Local energies for the quantum dimer model on a graph of twelve sites and 23 bonds

The bonds ⟨ij⟩ are 1–2, 1–3, 1–4, 2–4, 2–5, 3–4, 3–6, 3–7, 4–5, 4–7, 4–8, 5–8, 6–7, 6–9, 7–8, 7–9, 7–10, 8–10, 8–11, 9–10, 9–12, 10–11, 10–12. The states are the coverings of all sites by disjoint bonds. Each way of re-pairing two dimers has amplitude −t, and adds v to the energy of the covering that allows it. Enclose the lowest eigenvalue E₀ for
  (a) t = 3; v = 2
  (b) t = 1; v = 0

Bounds are rounded outwards (lower ones down, upper ones up). Percentages come from the rounded numbers as printed.

(a) No off-diagonal element is positive, so by Perron–Frobenius some ground state is nonnegative and has every symmetry. The amplitudes are ψ₁ on [1–2 3–4 5–8 6–7 9–12 10–11], ψ₂ on [1–2 3–6 4–5 7–8 9–12 10–11], ψ₃ on [1–2 3–6 4–5 7–9 8–11 10–12], ψ₄ on [1–2 3–6 4–5 7–10 8–11 9–12], ψ₅ on [1–2 3–6 4–7 5–8 9–12 10–11], ψ₆ on [1–2 3–7 4–5 6–9 8–11 10–12], ψ₇ on [1–3 2–4 5–8 6–7 9–12 10–11], ψ₈ on [1–3 2–5 4–7 6–9 8–11 10–12], ψ₉ on [1–3 2–5 4–8 6–7 9–12 10–11], ψ₁₀ on [1–4 2–5 3–6 7–8 9–12 10–11], ψ₁₁ on [1–4 2–5 3–6 7–9 8–11 10–12], ψ₁₂ on [1–4 2–5 3–6 7–10 8–11 9–12], ψ₁₃ on [1–4 2–5 3–7 6–9 8–11 10–12]. On the amplitudes, H acts as
  (Hψ)₁ = 4ψ₁ − 3ψ₅ − 3ψ₇
  (Hψ)₂ = 6ψ₂ − 3ψ₄ − 3ψ₅ − 3ψ₁₀
  (Hψ)₃ = 6ψ₃ − 3ψ₄ − 3ψ₆ − 3ψ₁₁
  (Hψ)₄ = −3ψ₂ − 3ψ₃ + 6ψ₄ − 3ψ₁₂
  (Hψ)₅ = −3ψ₁ − 3ψ₂ + 4ψ₅
  (Hψ)₆ = −3ψ₃ + 4ψ₆ − 3ψ₁₃
  (Hψ)₇ = −3ψ₁ + 4ψ₇ − 3ψ₉
  (Hψ)₈ = 2ψ₈ − 3ψ₁₃
  (Hψ)₉ = −3ψ₇ + 2ψ₉
  (Hψ)₁₀ = −3ψ₂ + 4ψ₁₀ − 3ψ₁₂
  (Hψ)₁₁ = −3ψ₃ + 6ψ₁₁ − 3ψ₁₂ − 3ψ₁₃
  (Hψ)₁₂ = −3ψ₄ − 3ψ₁₀ − 3ψ₁₁ + 6ψ₁₂
  (Hψ)₁₃ = −3ψ₆ − 3ψ₈ − 3ψ₁₁ + 6ψ₁₃
The row sums are −2, −3, −3, −3, −2, −2, −2, −1, −1, −2, −3, −3, −3, so E₀ ≥ −3 (Gershgorin).

For any positive ψ, the lowest level is a weighted average of the entry-by-entry ratios Hψ/ψ, as the overlap of ψ with that nonnegative ground state shows. So the least ratio is a lower bound (Barta), while ⟨H⟩ is an upper bound. ψ = (7, 15, 18, 18, 10, 15, 5, 10, 4, 15, 18, 18, 15) gives Hψ = (−17, −39, −45, −45, −26, −39, −13, −25, −7, −39, −45, −45, −39), with ratios of about −2.43, −2.6, −2.5, −2.5, −2.6, −2.6, −2.6, −2.5, −1.75, −2.6, −2.5, −2.5, −2.6. The least gives E₀ ≥ −13/5 = −2.6, and ⟨H⟩ = (−119 − 585 − 810 − 810 − 260 − 585 − 65 − 250 − 28 − 585 − 810 − 810 − 585)/(49 + 225 + 324 + 324 + 100 + 225 + 25 + 100 + 16 + 225 + 324 + 324 + 225) = −3151/1243 ≤ −2.5349.

ψ = (22, 50, 59, 59, 33, 50, 15, 33, 10, 50, 59, 59, 50) gives Hψ = (−56, −126, −150, −150, −84, −127, −36, −84, −25, −127, −150, −150, −126), with ratios of about −2.55, −2.52, −2.54, −2.54, −2.55, −2.54, −2.4, −2.55, −2.5, −2.54, −2.54, −2.54, −2.52. The least gives E₀ ≥ −28/11 ≥ −2.5455, and ⟨H⟩ = (−1232 − 6300 − 8850 − 8850 − 2772 − 6350 − 540 − 2772 − 250 − 6350 − 8850 − 8850 − 6300)/(484 + 2500 + 3481 + 3481 + 1089 + 2500 + 225 + 1089 + 100 + 2500 + 3481 + 3481 + 2500) ≤ −2.5367.

Hence −2.5455 ≤ E₀ ≤ −2.5367, a gap of 0.19% of the trial energy's depth below the best unsymmetrized configuration (at 2). Numerically (uncertified) E₀ ≈ −2.53681, so the lower bound has 99% of the slack.

(b) Now
  (Hψ)₁ = −ψ₅ − ψ₇
  (Hψ)₂ = −ψ₄ − ψ₅ − ψ₁₀
  (Hψ)₃ = −ψ₄ − ψ₆ − ψ₁₁
  (Hψ)₄ = −ψ₂ − ψ₃ − ψ₁₂
  (Hψ)₅ = −ψ₁ − ψ₂
  (Hψ)₆ = −ψ₃ − ψ₁₃
  (Hψ)₇ = −ψ₁ − ψ₉
  (Hψ)₈ = −ψ₁₃
  (Hψ)₉ = −ψ₇
  (Hψ)₁₀ = −ψ₂ − ψ₁₂
  (Hψ)₁₁ = −ψ₃ − ψ₁₂ − ψ₁₃
  (Hψ)₁₂ = −ψ₄ − ψ₁₀ − ψ₁₁
  (Hψ)₁₃ = −ψ₆ − ψ₈ − ψ₁₁
The row sums are −2, −3, −3, −3, −2, −2, −2, −1, −1, −2, −3, −3, −3, so E₀ ≥ −3.

ψ = (2, 5, 6, 6, 3, 4, 2, 2, 1, 4, 6, 6, 5) gives Hψ = (−5, −13, −16, −17, −7, −11, −3, −5, −2, −11, −17, −16, −12), with ratios of about −2.5, −2.6, −2.67, −2.83, −2.33, −2.75, −1.5, −2.5, −2, −2.75, −2.83, −2.67, −2.4. The least gives E₀ ≥ −17/6 ≥ −2.8334, and ⟨H⟩ = (−10 − 65 − 96 − 102 − 21 − 44 − 6 − 10 − 2 − 44 − 102 − 96 − 60)/(4 + 25 + 36 + 36 + 9 + 16 + 4 + 4 + 1 + 16 + 36 + 36 + 25) = −329/124 ≤ −2.6532.

ψ = (4, 14, 18, 19, 7, 12, 2, 5, 1, 12, 18, 18, 13) gives Hψ = (−9, −38, −49, −50, −18, −31, −5, −13, −2, −32, −49, −49, −35), with ratios of about −2.25, −2.71, −2.72, −2.63, −2.57, −2.58, −2.5, −2.6, −2, −2.67, −2.72, −2.72, −2.69. The least gives E₀ ≥ −49/18 ≥ −2.7223, and ⟨H⟩ = (−36 − 532 − 882 − 950 − 126 − 372 − 10 − 65 − 2 − 384 − 882 − 882 − 455)/(16 + 196 + 324 + 361 + 49 + 144 + 4 + 25 + 1 + 144 + 324 + 324 + 169) = −5578/2081 ≤ −2.6804.

Hence −2.7223 ≤ E₀ ≤ −2.6804, a gap of 1.6% of the trial energy's depth below the best unsymmetrized configuration (at 0). Numerically E₀ ≈ −2.6828, so the lower bound has 94% of the slack.